Do 4dπ and 6hσ cross in CB¹⁰⁺?

An electron in ℝ³ has H = −½Δ − 6/r_A − 5/r_B in atomic units, with A and B fixed R apart. In ξ = (r_A+r_B)/R and η = (r_B−r_A)/R, the level 4dπ has axial angular momentum m = 1, one node in ξ and one node in η, and 6hσ has m = 0, no node in ξ and 5 nodes in η (the names are those of the united atom). Are their energies E(R) ever equal?

Bounds are rounded outwards (lower ones down, upper ones up). The column "apart by at least" and the percentage come from the printed bounds.

4dπ starts from charge 11's 4d as −121/32 − 0.5402R². 3pπ and 4dπ never cross, so at large R they end at −2 (n = 3 on A) and −25/18 (n = 3 on B), 4dπ with parabolic numbers n₁ = 1, n₂ = 0. There it is about −25/18 − 6/R + 27/(5R²).
6hσ starts from charge 11's 6h as −121/72 − 0.02612R². The levels 1sσ, 2pσ, … differ only in η nodes and never cross. At large R the first 5 go to A's n = 1 to 3 and B's n = 1 to 2, so 6hσ ends at −25/18 on B, with n = 3 and parabolic numbers n₁ = 0, n₂ = 2. There it is about −25/18 − 6/R − 54/(5R²).
These series put 4dπ lower at small R and 6hσ lower at large R.

With E = −2p²/R², 2r_Ar_B(H−E) is the sum of X = −∂(ξ²−1)∂ + m²/(ξ²−1) + p²(ξ²−1) − 11Rξ on ξ > 1 and Y = −∂(1−η²)∂ + m²/(1−η²) + p²(1−η²) − Rη on |η| < 1. 4dπ pairs X's second eigenvalue α with Y's second β, and 6hσ the lowest with the sixth. As α + β grows with p and vanishes at the level, a level is above a trial energy exactly when its α + β > 0 there. On Laguerre and Legendre series, X and Y are diagonal plus a sum of squares. Dropping the squares beyond a cut gives exact floors under α and β, and zeroing the coefficients beyond it gives ceilings.
At R = 3 and p = 3.5, 4dπ has α ≤ −15.9 and β ≤ 13.5, so α + β ≤ −2.4; 6hσ has α ≥ −32 and β ≥ 36, so α + β ≥ 4. So 4dπ < −2(3.5/3)² < 6hσ.
At R = 5 and p = 5.6, 4dπ has α ≥ −22.1 and β ≥ 23.9, so α + β ≥ 1.8; 6hσ has α ≤ −48 and β ≤ 47, so α + β ≤ −1. So 6hσ < −2(5.6/5)² < 4dπ.
Hence they cross between 3 and 5. At 5, cuts at N Laguerre and L Legendre terms give:
N | L | 6hσ | 4dπ | apart by at least | time
3 | 7 | [−3.09, −2.48] | [−2.42, −2.40] | 0.06 | 6 ms
3 | 9 | [−2.79, −2.67] | [−2.42, −2.40] | 0.25 | 6 ms
3 | 11 | [−2.685, −2.681] | [−2.414, −2.404] | 0.267 | 7 ms
4 | 11 | [−2.684, −2.681] | [−2.407, −2.406] | 0.274 | 7 ms

Bisecting [3, 5], with cuts that enclose each level to 1/30 of their difference before rounding:
R | 4dπ | 6hσ | lower | N, L (each the larger of the two levels')
4 | [−2.63, −2.62] | [−2.49, −2.47] | 4dπ | 4, 10
4.5 | [−2.51, −2.50] | [−2.62, −2.61] | 6hσ | 4, 10
4.2 | [−2.575, −2.573] | [−2.544, −2.542] | 4dπ | 4, 11
4.4 | [−2.528, −2.526] | [−2.596, −2.594] | 6hσ | 4, 11
4.3 | [−2.550, −2.549] | [−2.571, −2.570] | 6hσ | 4, 11
4.25 | [−2.5614, −2.5613] | [−2.5568, −2.5567] | 4dπ | 4, 12
4.28 | [−2.555, −2.554] | [−2.565, −2.564] | 6hσ | 4, 12
4.26 | [−2.55897, −2.55895] | [−2.55951, −2.55949] | 6hσ | 4, 12
A crossing lies in [4.25, 4.26], a range of 0.24%. The product RE falls as R grows, by the virial theorem, so the energy there is between 4.26×(−2.559)/4.25 ≥ −2.5651 and 4.25×(−2.5613)/4.26 ≤ −2.5552, using long cuts for 4dπ's floor at 4.26 and its ceiling at 4.25.

There, uncertified, 4dπ has kinetic energy 1.55, ⟨ξ⟩ = 1.47 and ⟨η⟩ = −0.68 in its eigenfunctions of X and Y, and 6hσ has 3.71, 1.18 and −0.03, so the slopes differ by 2.16/4.25 ≈ 0.51.

Since RE falls, on a stretch [x, y] the difference 4dπ − 6hσ is at least (y × 4dπ's floor at y − x × 6hσ's ceiling at x)/y:
on [8.7, 10], (8.7×2.28 − 10×1.94)/10 ≥ 0.0436;
on [7, 8.7], (7×2.54 − 8.7×2.02)/8.7 ≥ 0.0236;
on [5.6, 7], (5.6×2.69 − 7×2.15)/7 ≥ 0.00200;
on [5, 5.6], (5×2.68 − 5.6×2.32)/5.6 ≥ 0.0728.
That excludes a crossing from 5 to 10.